A quantum dot of 18 unit cubes in two layers

Layer 1:
· · · · ·
· A B C D
E F G H ·

Layer 2:
· I J K ·
· L M N O
· P Q R ·

Layers are stacked along z, with x to the right and y up the page. Bound the lowest eigenvalue λ of the continuum −∇² in the union of A to R, with ψ = 0 on its surface. Then bound the probabilities of some well-occupied cubes.

Bounds, including those on probabilities, are rounded outwards (lower ones down, upper ones up). Gaps and the probabilities' ranges come from the printed bounds.

Enlarging the dot lowers λ, so the enclosing 5×3×2 box gives λ ≥ π²(1/25 + 1/9 + 1/4) ≥ 3.958. The ball of the same volume 18, with a radius just under 1.6258, lies lower too (Faber–Krahn), so λ ≥ π²/1.6258² ≥ 3.733. Along a wall-to-wall chord of length ℓ, the kinetic energy is at least π²/ℓ² per unit probability. Summed over the axis-parallel chords through a point, 1/ℓ² is 1/16 + 1/9 + 1/4 = 61/144 in L, M and N; 1/9 + 1/9 + 1/4 = 17/36 in P, Q and R; 1/16 + 1/4 + 1/4 = 9/16 in A, B, C, F, G and H; 1/9 + 1/9 + 1 = 11/9 in I, J and K; 1/16 + 1/4 + 1 = 21/16 in D and O; 1/16 + 1 + 1 = 33/16 in E. So λ ≥ 61π²/144 ≥ 4.180.

A plane section, which costs at least its own lowest level (certified separately), can replace two of the chords. Each cube then pays for its section and for the chord normal to it.

normal | sections and their lower bounds | a cheapest cube | λ ≥
x | AFILP, BGJMQ, CHKNR 4.69; DO 12.33; E 19.73 | A: 4.69 + π²/16 | 5.30
y | ABCDLMNO 3.08; EFGHPQR 3.49; IJK 10.96 | L: 3.08 + π²/9 | 4.17
z | IJKLMNOPQR 2.10; ABCDEFGH 3.43 | L: 2.10 + π²/4 | 4.56

The inscribed 3×2×2 box ABCFGHLMNPQR gives λ ≤ 11π²/18 ≤ 6.032. A better trial state mixes the normalized ground states of three boxes, each extended by zero: u₁ on ABCFGHLMNPQR (3×2×2, level 6.032), u₂ on IJKLMNPQR (3×3×1, level 12.07) and u₃ on ABCDLMNO (4×1×2, level 12.96). Where they overlap, (∫uᵢuⱼ, ∫∇uᵢ·∇uⱼ) is (0.486, 2.27) for u₁u₂; (0.534, 2.97) for u₁u₃; (0.383, 1.61) for u₂u₃. These are rounded to the safe side, and ψ = 20u₁ + 2u₂ + u₃ has ∫ψ² ≥ 466.772 and ∫|∇ψ|² ≤ 2780.88, so λ ≤ 5.958.

Hersch's method gives each shared face its own number p, and adds p∫ψ² over that face to the energy on one side and −p∫ψ² on the other, which changes nothing in total. Each cube then separates into intervals with these Robin coefficients at their ends (∞ at walls), and λ is at least the lowest cube's level. The table gives each interval's two coefficients and its ground state, with rounded constants and coordinates measured within the cube, and adds up the exact levels, each rounded down.

cube | x ends: ground state | y | z | level ≥
A | (∞, −0.58): sin(1.08x) | (0.04, ∞): sin(1.60(1−y)) | (∞, −0.3): sin(1.35z) | 1.15 + 2.54 + 1.82 = 5.51
B | (0.58, 0.45): cos(0.972x − 0.54) | (0.19, ∞): sin(1.68(1−y)) | (∞, −0.33): sin(1.33z) | 0.94 + 2.83 + 1.76 = 5.53
C | (−0.45, 2.55): sin(0.743(1−x) + 0.28) | (0.44, ∞): sin(1.81(1−y)) | (∞, −0.35): sin(1.31z) | 0.55 + 3.27 + 1.71 = 5.53
D | (−2.55, ∞): sinh(2.52(1−x)) | (∞, ∞): sin(πy) | (∞, −0.21): sin(1.42z) | −6.34 + 9.86 + 2.02 = 5.54
E | (∞, −3.77): sinh(3.77x) | (∞, ∞): sin(πy) | (∞, ∞): sin(πz) | −14.19 + 9.86 + 9.86 = 5.53
F | (3.77, −0.63): sin(0.607x + 0.16) | (∞, −0.04): sin(1.54y) | (∞, 0.16): sin(1.67z) | 0.36 + 2.38 + 2.77 = 5.51
G | (0.63, 0.44): cos(0.987x − 0.57) | (∞, −0.19): sin(1.44y) | (∞, 0.01): sin(1.58z) | 0.97 + 2.07 + 2.48 = 5.52
H | (−0.44, ∞): sin(1.23(1−x)) | (∞, −0.44): sin(1.23y) | (∞, 0.03): sin(1.59z) | 1.50 + 1.50 + 2.52 = 5.52
I | (∞, −0.62): sin(1.03x) | (−2.36, ∞): sinh(2.31(1−y)) | (∞, ∞): sin(πz) | 1.05 − 5.36 + 9.86 = 5.55
J | (0.62, 0.29): cos(0.908x − 0.60) | (−2.32, ∞): sinh(2.27(1−y)) | (∞, ∞): sin(πz) | 0.82 − 5.16 + 9.86 = 5.52
K | (−0.29, ∞): sin(1.36(1−x)) | (−2.52, ∞): sinh(2.49(1−y)) | (∞, ∞): sin(πz) | 1.85 − 6.18 + 9.86 = 5.53
L | (∞, −0.61): sin(1.04x) | (0.11, 2.36): sin(1.19(1−y) + 0.47) | (0.3, ∞): sin(1.74(1−z)) | 1.08 + 1.42 + 3.03 = 5.53
M | (0.61, 0.46): cos(0.988x − 0.55) | (0.15, 2.32): sin(1.21(1−y) + 0.48) | (0.33, ∞): sin(1.76(1−z)) | 0.97 + 1.46 + 3.08 = 5.51
N | (−0.46, 2.7): sin(0.750(1−x) + 0.27) | (0.4, 2.52): sin(1.36(1−y) + 0.50) | (0.35, ∞): sin(1.77(1−z)) | 0.56 + 1.85 + 3.12 = 5.53
O | (−2.7, ∞): sinh(2.67(1−x)) | (∞, ∞): sin(πy) | (0.21, ∞): sin(1.69(1−z)) | −7.16 + 9.86 + 2.87 = 5.57
P | (∞, −0.58): sin(1.08x) | (∞, −0.11): sin(1.50y) | (−0.16, ∞): sin(1.46(1−z)) | 1.15 + 2.24 + 2.13 = 5.52
Q | (0.58, 0.43): cos(0.962x − 0.54) | (∞, −0.15): sin(1.47y) | (−0.01, ∞): sin(1.56(1−z)) | 0.92 + 2.15 + 2.44 = 5.51
R | (−0.43, ∞): sin(1.24(1−x)) | (∞, −0.4): sin(1.26y) | (−0.03, ∞): sin(1.55(1−z)) | 1.52 + 1.59 + 2.40 = 5.51

Hence λ ≥ 5.51, set by A, F, M, Q and R, which beats the planes' 5.30. Subdividing tightens this. Each row below uses the optimal p on its grid for the lower bound, and Rayleigh–Ritz with piecewise triquadratic functions for the upper one. Graded parts grow as 1:3:5 from both ends.

parts per side | numbers p | functions | lower | upper | gap/upper | time
1 | 29 | 63 | 5.53 | 5.79 | 4.5% | 8 ms
2 equal | 332 | 791 | 5.60 | 5.73 | 2.3% | 50 ms
4 equal | 3056 | 7695 | 5.655 | 5.716 | 1.1% | 0.7 s
4 graded | 3056 | 7695 | 5.670 | 5.713 | 0.75% | 0.7 s
6 graded | 10764 | 27623 | 5.688 | 5.710 | 0.39% | 13 s

Add a potential ±v where the ground state has probability P. As a trial state it gives λ(±v) ≤ λ ± vP, so with λ ≤ 5.710, Hersch's lower bounds on λ(+v) and λ(−v) confine P.

place | v | λ(+v) ≥ | λ(−v) ≥ | proved range of P | best trial state
M | 2 | 5.986 | 5.265 | 13.8% to 22.3% | 17.7%
B | 2 | 5.926 | 5.351 | 10.8% to 18.0% | 14.3%
Q | 2 | 5.900 | 5.379 | 9.5% to 16.6% | 13.1%